Sturm sequences for 15 bosons that pair into molecules

Atoms a and molecules b are bosons with a†a + 2b†b = 15, and H = Ub†²b² + δb†b + g(b†a² + h.c.). Enclose the two lowest levels E₀ and E₁ for
  (a) U = −2, δ = 8, g = 3
  (b) U = 3, δ = 2, g = 3
  (c) U = 3, δ = 8, g = 2

Bounds are rounded outwards (lower ones down, upper ones up), and square roots are rounded up. Percentages come from the rounded numbers as printed, and are rounded up.

(a) In the states with k molecules, for k = 0 to 7, H is tridiagonal, and the squared element from k to k + 1 is cₖ = g²(k + 1)(15 − 2k)(14 − 2k). The diagonal is d = (0, 8, 12, 12, 8, 0, −12, −28), and c = (1890, 2808, 2970, 2592, 1890, 1080, 378). With √c ≤ (43.5, 53, 54.5, 51, 43.5, 32.9, 19.5), Gershgorin gives E₀ ≥ −95.5. Gaussian elimination writes H − E as a sum of squares, weighted by the pivots q₀ = d₀ − E and qₖ₊₁ = dₖ₊₁ − E − cₖ/qₖ. By Sylvester's law of inertia, as many are negative as there are levels below E. They are exact fractions, shown rounded:
E | pivots (rounded) | levels below E
−83.5 | 83.50, 68.87, 54.72, 41.23, 28.63, 17.49, 9.74, 16.69 | 0
−83.4 | 83.40, 68.74, 54.55, 40.95, 28.11, 16.16, 4.58, −27.17 | 1
−59.9 | 59.90, 36.35, −5.35, 626.58, 63.76, 30.26, 12.21, 0.94 | 1
−59.8 | 59.80, 36.19, −5.78, 585.59, 63.37, 29.98, 11.77, −0.31 | 2
So −83.5 < E₀ < −83.4 and −59.9 < E₁ < −59.8. E₁ − E₀ is 23.6 to within 0.5%.

(b) The diagonal is d = (0, 2, 10, 24, 44, 70, 102, 140), and c = (1890, 2808, 2970, 2592, 1890, 1080, 378). With √c ≤ (43.5, 53, 54.5, 51, 43.5, 32.9, 19.5), Gershgorin gives E₀ ≥ −97.5.
E | pivots (rounded) | levels below E
−79 | 79.00, 57.08, 39.80, 28.38, 31.67, 89.33, 168.91, 216.76 | 0
−78 | 78.00, 55.77, 37.65, 23.11, 9.86, −43.60, 204.77, 216.15 | 1
−35 | 35.00, −17.00, 210.18, 44.87, 21.23, 15.98, 69.43, 169.56 | 1
−34 | 34.00, −19.59, 187.35, 42.15, 16.50, −10.53, 238.52, 172.42 | 2
So −79 < E₀ < −78 and −35 < E₁ < −34. E₁ − E₀ is 44 to within 2.3%.

(c) The diagonal is d = (0, 8, 22, 42, 68, 100, 138, 182), and c = (840, 1248, 1320, 1152, 840, 480, 168). With √c ≤ (29, 35.4, 36.4, 34, 29, 22, 13), Gershgorin gives E₀ ≥ −56.4.
E | pivots (rounded) | levels below E
−41 | 41.00, 28.51, 19.23, 14.35, 28.75, 111.78, 174.71, 222.04 | 0
−40 | 40.00, 27.00, 15.78, −1.66, 801.15, 138.95, 174.55, 221.04 | 1
−8 | 8.00, −89.00, 44.02, 20.02, 18.44, 62.46, 138.31, 188.79 | 1
−7 | 7.00, −105.00, 40.89, 16.71, 6.08, −31.17, 160.40, 187.95 | 2
So −41 < E₀ < −40 and −8 < E₁ < −7. E₁ − E₀ is 33 to within 3.1%.